He⁺ in a spherical cavity with a Robin wall: Temple and Lehmann bounds

In atomic units, H = −½∇² − 2/r acts in the 3D continuum region r < 3, with ∂ψ/∂r = −½ψ at r = 3. Enclose E, the lowest level with ℓ = 3. Levels are counted within that sector.

Bounds, including intermediate ones, are rounded outwards (lower ones down, upper ones up). Gaps and percentages come from the printed numbers.

If E < ρ ≤ E₂, the second level, then (H − E)(H − ρ) ≥ 0. That gives Temple's E ≥ ⟨H⟩ − variance/(ρ − ⟨H⟩) whenever ⟨H⟩ < ρ. A polynomial with one node whose local energy Hψ/ψ is proved to exceed 3.14 shows that E₂ does too. Rounding down, take ρ = 3.1.

Put r = 3x and write the radial function as r³ f(x). On 0 < x < 1,
  Hf = [−x f″ − 8f′ − 12f]/(18x).
The measure is x⁸ dx, and f needs f′(1) = −(9/2)f(1). The first three basis functions are
  f₁ = 11 − 9x,  Hf₁ = −(10/3)/x + 6
  f₂ = 13x − 11x²,  Hf₂ = −(52/9)/x + 7/3 + (22/3)x
  f₃ = 15x² − 13x³,  Hf₃ = −15 + (35/3)x + (26/3)x²
i, j | ⟨fᵢ, fⱼ⟩ | ⟨fᵢ, Hfⱼ⟩ | ⟨Hfᵢ, Hfⱼ⟩
1, 1 | 499/495 | 41/60 | 37/63
1, 2 | 201/220 | 88/135 | 7771/11340
2, 2 | 719/858 | 53/81 | 7646/8505
1, 3 | 5/6 | 41/66 | 2735/3564
2, 3 | 281/364 | 257/396 | 14461/13365
3, 3 | 979/1365 | 307/462 | 406/297

Alone, f₁ has ⟨H⟩ = 1353/1996 ≈ 0.67786 and variance 0.1231. Subtracting 0.1231/2.422 ≈ 0.05083 gives E ≥ 0.6270.
The 2×2 secular equation 38043ε² − 155906ε + 84188 = 0 has roots 0.63992 and 3.4583 (rounded up), so E ≤ 0.63992. Lehmann's vector, which maximizes the Temple bound, is near
  f = 15f₁ − 8f₂ = 165 − 239x + 88x²,
  Hf = −(34/9)/x + 214/3 − (176/3)x,
with ⟨H⟩ = 363077/566892 ≈ 0.640469 and variance 0.001935. Subtracting 0.001935/2.460 ≈ 0.000787 gives E ≥ 0.639682.
The 3×3 secular equation ε³ − 11.66157ε² + 31.82873ε − 15.85129 ≈ 0 has roots 0.63975, 3.1461 and 7.8758 (rounded up), so E ≤ 0.63975. Lehmann's vector is near
  f = 36f₁ − 27f₂ + 5f₃ = 396 − 675x + 372x² − 65x³,
  Hf = 36/x + 78 − (419/3)x + (130/3)x²,
with ⟨H⟩ ≈ 0.63974540 and variance 4.045e-5. Subtracting 4.045e-5/2.460 ≈ 0.00001644 gives E ≥ 0.6397289.

More polynomials close the gap, which is given relative to Δ = E₂ − E ≈ 2.50:
functions | Ritz upper | Temple with Ritz's vector | Lehmann lower | gap/Δ | seconds
1 | 0.678 | 0.627 | 0.627 | 0.020 | 0.001
2 | 0.63992 | 0.63926 | 0.63970 | 8.8e-5 | 0.002
3 | 0.639743 | 0.639725 | 0.639729 | 5.6e-6 | 0.004
4 | 0.63973972 | 0.63973904 | 0.63973930 | 1.7e-7 | 0.003
6 | 0.639739647629 | 0.639739647538 | 0.639739647560 | 2.8e-11 | 0.007

At ρ = 3.1, raising the lower bound from 0.639729 to 0.639739647560 closes 76% of the 3-function gap.

The sector's lowest level of H + g/r is concave in g, with slope ⟨1/r⟩. Local-energy bounds put it above 0.682079 at g = 0.1, above 0.597336 at g = −0.1 and below 0.639740 at g = 0. The two chords give 0.42339 ≤ ⟨1/r⟩ ≤ 0.42404.